Certified bond orders and spin correlations of a Möbius ladder with 3 rungs in the attractive Hubbard model

The six sites have one orbital each, and the nine bonds are 1–2–3–4–5–6, 1–4, 1–6, 2–5 and 3–6. The Hamiltonian is H = −t Σ hᵢⱼ + U Σ nᵢ↑nᵢ↓, where hᵢⱼ = Σσ (c†ᵢσ cⱼσ + h.c.) hops along a bond. Here t = 1 and U = −2, so energies are in units of t.

Consider the lowest state of this finite lattice model with six electrons and total spin S = Sᶻ = 0, or the equal mixture if there are several. We bound its expectation values of four local operators X, such as h₁₂, n₁↑n₁↓ and S₁·S₂. A bond's order is ⟨hᵢⱼ⟩/2.

Bounds are rounded outwards (lower ones down, upper ones up, after a tiny safety margin that can shift even round values). Ratios and percentages come from the printed numbers.

The one-electron levels are ±3 and 0 (four times), so six free electrons leave an open shell, with four in the four orbitals at 0. A Lanczos vector of spin 0 over 400 determinants shows that the lowest singlet has ⟨H⟩ ≤ −10.6054, against −10.4971 for the best determinant found, a correlation energy of 0.1083. So that singlet's ⟨X⟩ lies between the least and greatest values over all moments that obey its ceiling on ⟨H⟩, make ⟨A†B⟩ a positive semidefinite matrix, and have ⟨A†Z⟩ = 0 for Z = Σnᵢ − 6 and the total Sᶻ and S⁺. They are also invariant under spin rotations, particle–hole conjugation and the 72 permutations of the sites that preserve H. A and B run over 1, cᵢσ, nᵢ, nᵢ↑nᵢ↓, cᵢ↑cᵢ↓ and the spins Sᵢ and the families below, together with adjoints, spin-rotated images and i ↔ j.

level | added | moments | ⟨H⟩ ≥ | room under the ceiling | room/correlation energy | seconds for all X
1 | nᵢ↓cᵢ↑ on the 6 sites | 12 | −11.0828 | 0.4774 | 441% | 0.2
2 | c†ⱼ↓cᵢ↑cᵢ↓ on the 9 bonds; nᵢcⱼ↑ on the 9 bonds; c†ᵢσ cⱼσ′ and cᵢσ cⱼσ′ on the 9 bonds | 26 | −10.6619 | 0.0565 | 52% | 0.4
3 | c†ₖ↓cᵢ↑cᵢ↓ on the 6 pairs i, k two bonds apart; nᵢcₖ↑ on the 6 pairs i, k two bonds apart; Sᶻᵢcⱼ↑ + S⁻ᵢcⱼ↓ on the 9 bonds; the spin-½ parts of c†cc, one factor per site, on the 18 connected triples | 49 | −10.6056 | 0.0002 | 0.18% | 2.0
4 | stationarity conditions, ⟨[H, A†B]⟩ = 0, true of any eigenstate, for A and B of the form cᵢ↑ or nᵢ↓cᵢ↑ | 49 | −10.6056 | 0.0002 | 0.18% | 2.1

Each end of each interval on ⟨X⟩ has its own verified certificate.

X | level 1 | level 2 | level 3 | level 4 | symmetry-averaged trial state
h₁₂ | [0.563, 0.667] | [0.613, 0.660] | [0.6387, 0.6413] | [0.6396, 0.6404] | 0.6400
n₁↑n₁↓ | [0.383, 0.462] | [0.388, 0.424] | [0.4028, 0.4048] | [0.4034, 0.4041] | 0.4038
S₁·S₂ | [−0.175, 0.001] | [−0.067, −0.025] | [−0.0367, −0.0360] | [−0.0365, −0.0361] | −0.0363
S₁·S₃ | [−0.09, 0.18] | [−0.033, 0.022] | [−0.0183, −0.0171] | [−0.0182, −0.0172] | −0.0177

A worse trial state raises the ceiling. At level 3 the interval for h₁₂ then grows like this:

ceiling raised by | room | interval | width/√room
0 | 0.0002 | [0.6387, 0.6413] | 0.18
0.0002 | 0.0004 | [0.6380, 0.6420] | 0.20
0.0005 | 0.0007 | [0.6373, 0.6426] | 0.20
0.002 | 0.0022 | [0.6350, 0.6446] | 0.20

From the first row to the third, the width goes as the room to the power 0.57.